Testing second-order perturbation theory for a quadratic-plus-quartic potential on the line

(a) A particle on the line has H = −d²/dx² + V with V = x⁴/10 + x² (ħ²/2m = 1). E₀ is its lowest energy. Let C be the energy through second order in P = x⁴/10. First order is too high and the second-order term is negative, which suggests E₀ ≥ C. Prove or refute this.
(b) As in (a), with V = x⁴/3 + x² and P = x⁴/3.
(c) As in (a), with V = x⁴/2 + x² and P = x⁴/2.

Bounds are rounded outwards (lower ones down, upper ones up), energy variances are rounded up, and in the proof C is rounded towards E₀. Gaps and percentages come from the rounded numbers as printed.

(a) The ground state has no node, so work among even states. By symmetry all formulas are written for x > 0.

Without P the state is φ = e^(−x²/2), at energy 1. Averaging over the normalized φ², ⟨xⁿ⁺²⟩/⟨xⁿ⟩ = (n + 1)/2, so ⟨x²⟩ = 1/2, ⟨x⁴⟩ = 3/4, ⟨x⁶⟩ = 15/8 and ⟨x⁸⟩ = 105/16. Then the first order is ⟨x⁴/10⟩ = 3/40. The correction gφ solves −g″ + 2xg′ = 3/40 − x⁴/10, and matching powers gives g = −x⁴/80 − 3x²/80. The second order is
  ⟨g(P − 3/40)⟩ = ⟨−x⁸/800 − 3x⁶/800 + 3x⁴/3200 + 9x²/3200⟩ = −21/2560 − 9/1280 + 9/12800 + 9/6400 = −21/1600
so C = 1 + 3/40 − 21/1600 = 1699/1600 < 1.06188.

Let E₁ be the next level in this sector. The harmonic potential V₀ = 25x²/16 has levels eₙ = (5/4)(4n + 1). Since
  V − V₀ + 4/5 = x⁴/10 − 9x²/16 + 4/5 = (1/10)(x² − 45/16)² + 23/2560 ≥ 0
min–max gives E₁ ≥ 25/4 − 4/5 = 109/20 > 16/3. If E₁ ≥ ρ, then (H − E₀)(H − ρ) ≥ 0, so a state of mean energy η < ρ and variance σ² gives Temple's bounds η − σ²/(ρ − η) ≤ E₀ ≤ η.

For ψ = φ = e^(−7x²/12), (H − 7/6)ψ = (x⁴/10 − 13x²/36)φ. Averaging over the normalized φ², ⟨xⁿ⁺²⟩/⟨xⁿ⟩ = 3(n + 1)/7, so ⟨x²⟩ = 3/7, ⟨x⁴⟩ = 27/49, ⟨x⁶⟩ = 405/343 and ⟨x⁸⟩ = 1215/343. Then
  (ψ, (H − 7/6)ψ) = ⟨x⁴/10 − 13x²/36⟩ = 27/490 − 13/84 = −293/2940
  ‖(H − 7/6)ψ‖² = ⟨x⁸/100 − 13x⁶/180 + 169x⁴/1296⟩ = 243/6860 − 117/1372 + 169/2352 = 1811/82320
so η = 7/6 − 293/2940 = 3137/2940 and σ² = 1811/82320 − (293/2940)² < 0.0121. Thus E₀ ≥ 3137/2940 − 0.0121/(16/3 − 3137/2940) > 1.06417. That exceeds C, so the claim is true here.

So 1.06417 ≤ E₀ ≤ 1.06701, a gap of 0.27% of the zero-point energy. Numerically (uncertified) E₀ ≈ 1.065286. On the same scale the lower bound misses it by 0.10%, and the upper by 0.16%. C = 1.061875 lies below the numerical E₀ by 0.32% of that scale.

(b) Without P the state is φ = e^(−x²/2), at energy 1. Averaging over the normalized φ², ⟨xⁿ⁺²⟩/⟨xⁿ⟩ = (n + 1)/2, so ⟨x²⟩ = 1/2, ⟨x⁴⟩ = 3/4, ⟨x⁶⟩ = 15/8 and ⟨x⁸⟩ = 105/16. Then the first order is ⟨x⁴/3⟩ = 1/4. The correction gφ solves −g″ + 2xg′ = 1/4 − x⁴/3, and matching powers gives g = −x⁴/24 − x²/8. The second order is
  ⟨g(P − 1/4)⟩ = ⟨−x⁸/72 − x⁶/24 + x⁴/96 + x²/32⟩ = −35/384 − 5/64 + 1/128 + 1/64 = −7/48
so C = 1 + 1/4 − 7/48 = 53/48 < 1.10417.

For real W(x), integrating ‖ψ′ + Wψ‖² by parts gives H = A†A + U, with A = d/dx + W and U = V + W′ − W² (W(0) = 0 leaves no boundary term). As A†A ≥ 0, E₀ ≥ inf U, and a number lies under U if the difference can be written with no negative term. With W = bx² + ax, U = (1/3 − b²)x⁴ − 2abx³ + (1 − a²)x² + 2bx + a, and inf U is largest near a = 1.13 and b = 0.121. For W = x²/8 + 9x/8,
  W′ = x/4 + 9/8 and W² = x⁴/64 + 9x³/32 + 81x²/64
  U = 61x⁴/192 − 9x³/32 − 17x²/64 + x/4 + 9/8
  U − 9/8 = 61x⁴/192 − 9x³/32 − 17x²/64 + x/4 = x(x − 1)²(61x/192 + 1/6) + (3/16)x(x − 2/3)² ≥ 0
so E₀ ≥ 9/8 = 1.125. That exceeds C, so the claim is true here.

Upper bound. The mean energy of any trial state is at least E₀. The state ψ = e^(−ax²/2) has ⟨xⁿ⁺²⟩/⟨xⁿ⟩ = (n + 1)/(2a), and kinetic energy a/2. So ⟨H⟩ = a/2 + 1/(4a²) + 1/(2a), which has a minimum near a = 1.32, and a = 4/3 gives E₀ ≤ 2/3 + 9/64 + 3/8 = 227/192 < 1.18230.

A more flexible state does better. Take ψ = (1 + 3x²/8)φ with φ = e^(−15x²/16), so that ψ′/φ = −45x³/64 − 9x/8. Averaging over the normalized φ², ⟨xⁿ⁺²⟩/⟨xⁿ⟩ = 4(n + 1)/15, so ⟨x²⟩ = 4/15, ⟨x⁴⟩ = 16/75, ⟨x⁶⟩ = 64/225 and ⟨x⁸⟩ = 1792/3375. Then
  norm = ⟨9x⁴/64 + 3x²/4 + 1⟩ = 3/100 + 1/5 + 1 = 123/100
  kinetic = ⟨2025x⁶/4096 + 405x⁴/256 + 81x²/64⟩ = 9/64 + 27/80 + 27/80 = 261/320
  potential = ⟨3x⁸/64 + 25x⁶/64 + 13x⁴/12 + x²⟩ = 28/1125 + 1/9 + 52/225 + 4/15 = 713/1125
and E₀ ≤ (261/320 + 713/1125)/(123/100) < 1.17838.

So 1.12500 ≤ E₀ ≤ 1.17838, a gap of 4.5% of the zero-point energy. Numerically (uncertified) E₀ ≈ 1.178113. On the same scale the lower bound misses it by 4.5%, and the upper bounds 1.18230 and 1.17838 by 0.36% and 0.023%. C ≈ 1.104167 lies below the numerical E₀ by 6.3% of that scale.

(c) Without P the state is φ = e^(−x²/2), at energy 1. Averaging over the normalized φ², ⟨xⁿ⁺²⟩/⟨xⁿ⟩ = (n + 1)/2, so ⟨x²⟩ = 1/2, ⟨x⁴⟩ = 3/4, ⟨x⁶⟩ = 15/8 and ⟨x⁸⟩ = 105/16. Then the first order is ⟨x⁴/2⟩ = 3/8. The correction gφ solves −g″ + 2xg′ = 3/8 − x⁴/2, and matching powers gives g = −x⁴/16 − 3x²/16. The second order is
  ⟨g(P − 3/8)⟩ = ⟨−x⁸/32 − 3x⁶/32 + 3x⁴/128 + 9x²/128⟩ = −105/512 − 45/256 + 9/512 + 9/256 = −21/64
so C = 1 + 3/8 − 21/64 = 67/64 < 1.04688.

With W = ax, U = x⁴/2 + (1 − a²)x² + a, and inf U is largest near a = 1.19. For W = 5x/4,
  W′ = 5/4 and W² = 25x²/16
  U = x⁴/2 − 9x²/16 + 5/4
  U − 559/512 = x⁴/2 − 9x²/16 + 81/512 = (1/2)(x² − 9/16)² ≥ 0
so E₀ ≥ 559/512 > 1.09179. That exceeds C, so the claim is true here.

Upper bound. The state ψ = e^(−ax²/2) has ⟨xⁿ⁺²⟩/⟨xⁿ⟩ = (n + 1)/(2a), and kinetic energy a/2. So ⟨H⟩ = a/2 + 3/(8a²) + 1/(2a), which has a minimum near a = 1.43, and a = 3/2 gives E₀ ≤ 3/4 + 1/6 + 1/3 = 5/4 = 1.25.

A more flexible state does better. Take ψ = (1 + 2x²/5)φ with φ = e^(−x²), so that ψ′/φ = −4x³/5 − 6x/5. Averaging over the normalized φ², ⟨xⁿ⁺²⟩/⟨xⁿ⟩ = (n + 1)/4, so ⟨x²⟩ = 1/4, ⟨x⁴⟩ = 3/16, ⟨x⁶⟩ = 15/64 and ⟨x⁸⟩ = 105/256. Then
  norm = ⟨4x⁴/25 + 4x²/5 + 1⟩ = 3/100 + 1/5 + 1 = 123/100
  kinetic = ⟨16x⁶/25 + 48x⁴/25 + 36x²/25⟩ = 3/20 + 9/25 + 9/25 = 87/100
  potential = ⟨2x⁸/25 + 14x⁶/25 + 13x⁴/10 + x²⟩ = 21/640 + 21/160 + 39/160 + 1/4 = 421/640
and E₀ ≤ (87/100 + 421/640)/(123/100) = 4889/3936 < 1.24213.

So 1.09179 ≤ E₀ ≤ 1.24213, a gap of 12% of the zero-point energy. Numerically (uncertified) E₀ ≈ 1.241854. On the same scale the lower bound misses it by 12%, and the upper bounds 1.25000 and 1.24213 by 0.66% and 0.022%. C = 1.046875 lies below the numerical E₀ by 16% of that scale.